An electron in a disc with a harmonic potential: Temple and Lehmann bounds

In effective atomic units, H = −½∇² + 32r² acts in the 2D continuum region r < 0.5, with ψ = 0 at r = 0.5. States go as e^(imφ). Enclose E, the lowest level with m = 0. Levels are counted within that sector.

Bounds, including intermediate ones, are rounded outwards (lower ones down, upper ones up). Gaps and percentages come from the printed numbers.

If E < ρ ≤ E₂, the second level, then (H − E)(H − ρ) ≥ 0. That gives Temple's E ≥ ⟨H⟩ − variance/(ρ − ⟨H⟩) whenever ⟨H⟩ < ρ. Since 32r² ≥ 0, and the second level without it is at least 60.94, E₂ ≥ 60.94. Rounding down, take ρ = 60.

Put r = ½x and write the radial function as f(x). On 0 < x < 1,
  Hf = [−2x f″ − 2f′ + 8x³ f]/x.
The measure is x dx, and f needs f(1) = 0. The first three basis functions are
  f₁ = 1 − x²,  Hf₁ = 8 + 8x² − 8x⁴
  f₂ = x² − x⁴,  Hf₂ = −8 + 32x² + 8x⁴ − 8x⁶
  f₃ = x⁴ − x⁶,  Hf₃ = −32x² + 72x⁴ + 8x⁶ − 8x⁸
i, j | ⟨fᵢ, fⱼ⟩ | ⟨fᵢ, Hfⱼ⟩ | ⟨Hfᵢ, Hfⱼ⟩
1, 1 | 1/6 | 7/3 | 656/15
1, 2 | 1/24 | 4/5 | 608/15
2, 2 | 1/60 | 11/15 | 8656/105
1, 3 | 1/60 | 2/5 | 3952/105
2, 3 | 1/120 | 53/105 | 9596/105
3, 3 | 1/210 | 89/210 | 37288/315

Alone, f₁ has ⟨H⟩ = 14 ≈ 14.000 and variance 66.40. Subtracting 66.40/46 ≈ 1.443 gives E ≥ 12.55.
The 2×2 secular equation 15ε² − 1360ε + 15424 = 0 has roots 13.289 and 77.378 (rounded up), so E ≤ 13.289. Lehmann's vector, which maximizes the Temple bound, is near
  f = 8f₁ − 3f₂ = 8 − 11x² + 3x⁴,
  Hf = 88 − 32x² − 88x⁴ + 24x⁶,
with ⟨H⟩ = 7052/529 ≈ 13.3308 and variance 3.228. Subtracting 3.228/46.67 ≈ 0.0692 gives E ≥ 13.2616.
The 3×3 secular equation 7ε³ − 2163ε² + 131408ε − 1379392 = 0 has roots 13.272, 64.103 and 231.63 (rounded up), so E ≤ 13.272. Lehmann's vector is near
  f = 40f₁ − 23f₂ + 6f₃ = 40 − 63x² + 29x⁴ − 6x⁶,
  Hf = 504 − 608x² − 72x⁴ + 232x⁶ − 48x⁸,
with ⟨H⟩ = 1141228/85969 ≈ 13.274878 and variance 0.1716. Subtracting 0.1716/46.73 ≈ 0.003672 gives E ≥ 13.27120.

More polynomials close the gap, which is given relative to Δ = E₂ − E ≈ 50.2:
functions | Ritz upper | Temple with Ritz's vector | Lehmann lower | gap/Δ | seconds
1 | 14.1 | 12.5 | 12.5 | 0.032 | 0.002
2 | 13.289 | 13.160 | 13.263 | 5.2e-4 | 0.003
3 | 13.27180 | 13.26918 | 13.27125 | 1.1e-5 | 0.003
4 | 13.2716561 | 13.2716300 | 13.2716482 | 1.6e-7 | 0.004
6 | 13.27165534967 | 13.27165534926 | 13.27165534956 | 2.2e-12 | 0.008

The lower bound that each floor gives, with three functions (the last is min Hψ/ψ for a polynomial with one node):
floor | ρ | Lehmann
potential's minimum | 60.94 | 13.271332
local energy | 63.4 | 13.271639
At ρ = 60, raising the lower bound from 13.27125 to 13.27165534956 closes 74% of the 3-function gap.

Local-energy bounds on the same level as the outer wall moves:
outer wall's r | lower | upper
0.35 | 24.454 | 24.455
0.45 | 15.671 | 15.672
0.5 | 13.271 | 13.272
0.65 | 9.610 | 9.611